Is there a gap in a qutrit chain with the moves 01 ↔ 10 and 02 ↔ 11?

Each site of an infinite chain has the states |0⟩, |1⟩, |2⟩, and H = Σhᵢ, where hᵢ acts on 2 consecutive sites as P₁ + P₂ + P₃, with orthogonal projectors on
P₁: 2|01⟩ + 3|10⟩
P₂: 2|02⟩ − |11⟩
P₃: the span of |12⟩, |22⟩
Bound Δ, the infimum of the positive spectrum over all finite defects and domain walls between zero-energy states.

All bounds are rounded outwards (lower ones down, upper ones up). The percentage width comes from the printed bounds, as does the percentage after “at least”, which is rounded down.

The moves conserve the count N(1) + 2N(2). Up to period 3, the repeating pattern on which no term acts is 0.

Upper bounds. H maps a finite defect in such patterns only to other shapes and positions of it, and any positive level among these is at least Δ (z is the Bloch phase per step, tried at ±1). A search of hundreds of defects for low levels gave this example:
- …000 1 000… only hops, in steps of 1. On it 13H = 13 + 6z + 6z⁻¹. At z = −1 this is 1/13.

On 3 sites, h₁+h₂ splits the strings on which it acts into connected classes:
001 010 100: [[4,6,0], [6,13,6], [0,6,9]]/13, eigenvalues 0, 7/13, 19/13
002 011 020 101 110: [[52,−26,0,0,0], [−26,33,0,30,0], [0,0,52,0,−26], [0,30,0,65,30], [0,0,−26,30,58]]/65, characteristic polynomial x(4225x⁴ − 16900x³ + 23605x² − 13410x + 2516), eigenvalues 0, 0.375, 0.852, 1.15, 1.63
012 021 102 111: [[85,0,30,0], [0,52,0,−26], [30,0,97,−26], [0,−26,−26,26]]/65, characteristic polynomial 325x⁴ − 1300x³ + 1657x² − 714x + 36, eigenvalues 0.0578, 0.882, 1.12, 1.94
022 112: [[9,−2], [−2,6]]/5, eigenvalues 1, 2
120 (and 4 more with this spectrum): 1
122 (and 1 more with this spectrum): 2
201 210 (and 1 more with this spectrum): [[4,6], [6,9]]/13, eigenvalues 0, 1

Lower bounds. Let εₘ be the least nonzero level of m consecutive terms with open ends. Terms more than 1 apart commute, so their products are ≥ 0, and ‖h‖ ≤ 1. Squaring the block and adding its translates, as Knabe did, then gives Δ ≥ (mεₘ − 1)/(m − 1), which no length below makes positive. More flexibly, a semidefinite program makes Σᵢⱼhᵢhⱼ/(m − |i − j|) − γΣhᵢ/m + Y⊗1 − 1⊗Y ≥ 0 on the block, where Y acts on the excited states of m − 1 terms, within each class of strings that they connect. Over all translates Y cancels and only distant products are missing, so H² ≥ γH and Δ ≥ γ.
m | largest matrix | εₘ ≥ | in the class of | unknowns in Y | γ | seconds
2 | 5 | 0.0578 | 012 | 4 | fails (≈ −0.42) | 0.01
3 | 12 | 0.0400 | 0012 | 35 | 0.0678 | 0.09
4 | 30 | 0.0332 | 00012 | 235 | 0.0769230 | 0.2
5 | 76 | 0.0302 | 000012 | – | not run | 0.07
6 | 196 | 0.0289 | 0000012 | – | not run | 0.2

What mattered at m = 4. Each version of that inequality is limited by a worst block state (uncertified), whose products at distance 0, 1, … add up to about the best γ, in units of its energy. With Y = 0 it has 2, 13, 50, 35% of its energy on successive terms, whereas Y forces equal shares.
version | % of its energy in the leading parts of h | products by distance | γ
Y = 0 | P₁: 59, P₂: 24, P₃: 17 | 1.000, −1.319, 0.055, 0.003 | none
no products beyond distance 1 | P₁: 86, P₂: 9, P₃: 5 | 1.0000, −0.9618 | 0.0381
full | P₁: 100 | 1.0000, −0.9231, ≈0, ≈0 | 0.0769230

So 0.0769230 ≤ Δ ≤ 1/13, a width of under 0.001% of the upper bound. The level ε₆ ≤ 0.0290, with <1, 1, 4, 13, 48, 34% of its energy on successive terms, lies at least 62% below Δ: the ends put it inside the bulk gap.